Local energies for a lattice exciton on a graph of five sites and seven bonds

The bonds ⟨ij⟩ are 1–2, 1–3, 1–4, 2–3, 2–4, 3–4, 4–5. An electron hops with amplitude −t and a hole with −t′. They have energy U on the same site and V on bonded sites. Enclose the lowest eigenvalue E₀ for
  (a) t = 1; t′ = 3 on 1–2, 1–3, 2–3 and 4 elsewhere; U = −12; V = 0
  (b) t = 1; t′ = 4; U = −12; V = 0

Bounds are rounded outwards (lower ones down, upper ones up). Percentages come from the rounded numbers as printed.

(a) Let ψ depend on the particles' sites, in the order named. No off-diagonal element is positive, so by Perron–Frobenius some ground state is nonnegative and has every symmetry. Up to the site permutations (1 2 3) and (1 2), the amplitudes (with their weights) are ψ₁ on [1,1] (3), ψ₂ on [1,2] (6), ψ₃ on [1,4] (3), ψ₄ on [1,5] (3), ψ₅ on [4,1] (3), ψ₆ on [4,4] (1), ψ₇ on [4,5] (1), ψ₈ on [5,1] (3), ψ₉ on [5,4] (1), ψ₁₀ on [5,5] (1). The weight w counts the configurations that share an amplitude. H is symmetric for the squared norm Σ wψ², and ⟨H⟩ = Σ wψ(Hψ)/Σ wψ². On the amplitudes, H acts as
  (Hψ)₁ = −12ψ₁ − 8ψ₂ − 4ψ₃ − ψ₅
  (Hψ)₂ = −4ψ₁ − 4ψ₂ − 4ψ₃ − ψ₅
  (Hψ)₃ = −4ψ₁ − 8ψ₂ − 2ψ₃ − 4ψ₄ − ψ₆
  (Hψ)₄ = −4ψ₃ − 2ψ₄ − ψ₇
  (Hψ)₅ = −ψ₁ − 2ψ₂ − 6ψ₅ − 4ψ₆ − ψ₈
  (Hψ)₆ = −3ψ₃ − 12ψ₅ − 12ψ₆ − 4ψ₇ − ψ₉
  (Hψ)₇ = −3ψ₄ − 4ψ₆ − ψ₁₀
  (Hψ)₈ = −ψ₅ − 6ψ₈ − 4ψ₉
  (Hψ)₉ = −ψ₆ − 12ψ₈ − 4ψ₁₀
  (Hψ)₁₀ = −ψ₇ − 4ψ₉ − 12ψ₁₀
The row sums are −25, −13, −19, −7, −14, −32, −8, −11, −17, −17, so E₀ ≥ −32 (Gershgorin).

For any positive ψ, the lowest level is a weighted average of the entry-by-entry ratios Hψ/ψ, as the overlap of ψ with that nonnegative ground state shows. So the least ratio is a lower bound (Barta), while ⟨H⟩ is an upper bound. ψ = (4, 2, 3, 1, 2, 5, 2, 1, 2, 2) gives Hψ = (−78, −38, −47, −16, −41, −103, −25, −16, −25, −34), with ratios of about −19.5, −19, −15.67, −16, −20.5, −20.6, −12.5, −16, −12.5, −17. The least gives E₀ ≥ −103/5 = −20.6, and ⟨H⟩ = (−936 − 456 − 423 − 48 − 246 − 515 − 50 − 48 − 50 − 68)/(48 + 24 + 27 + 3 + 12 + 25 + 4 + 3 + 4 + 4) = −1420/77 ≤ −18.4415.

ψ = (12, 6, 8, 3, 8, 20, 5, 2, 3, 3) gives Hψ = (−232, −112, −144, −43, −154, −383, −92, −32, −56, −53), with ratios of about −19.33, −18.67, −18, −14.33, −19.25, −19.15, −18.4, −16, −18.67, −17.67. The least gives E₀ ≥ −58/3 ≥ −19.3334, and ⟨H⟩ = (−8352 − 4032 − 3456 − 387 − 3696 − 7660 − 460 − 192 − 168 − 159)/(432 + 216 + 192 + 27 + 192 + 400 + 25 + 12 + 9 + 9) ≤ −18.8652.

Hence −19.3334 ≤ E₀ ≤ −18.8652, a gap of 6.8% of the trial energy's depth below the best unsymmetrized configuration (at −12). Numerically (uncertified) E₀ ≈ −18.9193, so the lower bound has 88% of the slack.

(b) Now
  (Hψ)₁ = −12ψ₁ − 10ψ₂ − 4ψ₃ − ψ₅
  (Hψ)₂ = −5ψ₁ − 5ψ₂ − 4ψ₃ − ψ₅
  (Hψ)₃ = −4ψ₁ − 8ψ₂ − 2ψ₃ − 4ψ₄ − ψ₆
  (Hψ)₄ = −4ψ₃ − 2ψ₄ − ψ₇
  (Hψ)₅ = −ψ₁ − 2ψ₂ − 8ψ₅ − 4ψ₆ − ψ₈
  (Hψ)₆ = −3ψ₃ − 12ψ₅ − 12ψ₆ − 4ψ₇ − ψ₉
  (Hψ)₇ = −3ψ₄ − 4ψ₆ − ψ₁₀
  (Hψ)₈ = −ψ₅ − 8ψ₈ − 4ψ₉
  (Hψ)₉ = −ψ₆ − 12ψ₈ − 4ψ₁₀
  (Hψ)₁₀ = −ψ₇ − 4ψ₉ − 12ψ₁₀
The row sums are −27, −15, −19, −7, −16, −32, −8, −13, −17, −17, so E₀ ≥ −32.

ψ = (5, 3, 3, 1, 3, 6, 2, 1, 2, 2) gives Hψ = (−105, −55, −60, −16, −60, −127, −29, −19, −26, −34), with ratios of about −21, −18.33, −20, −16, −20, −21.17, −14.5, −19, −13, −17. The least gives E₀ ≥ −127/6 ≥ −21.1667, and ⟨H⟩ = (−1575 − 990 − 540 − 48 − 540 − 762 − 58 − 57 − 52 − 68)/(75 + 54 + 27 + 3 + 27 + 36 + 4 + 3 + 4 + 4) = −4690/237 ≤ −19.7890.

ψ = (15, 8, 9, 3, 9, 19, 5, 2, 3, 3) gives Hψ = (−305, −160, −173, −47, −181, −386, −88, −37, −55, −53), with ratios of about −20.33, −20, −19.22, −15.67, −20.11, −20.32, −17.6, −18.5, −18.33, −17.67. The least gives E₀ ≥ −61/3 ≥ −20.3334, and ⟨H⟩ = (−13725 − 7680 − 4671 − 423 − 4887 − 7334 − 440 − 222 − 165 − 159)/(675 + 384 + 243 + 27 + 243 + 361 + 25 + 12 + 9 + 9) ≤ −19.9728.

Hence −20.3334 ≤ E₀ ≤ −19.9728, a gap of 4.5% of the trial energy's depth below the best unsymmetrized configuration (at −12). Numerically E₀ ≈ −20.0129, so the lower bound has 89% of the slack.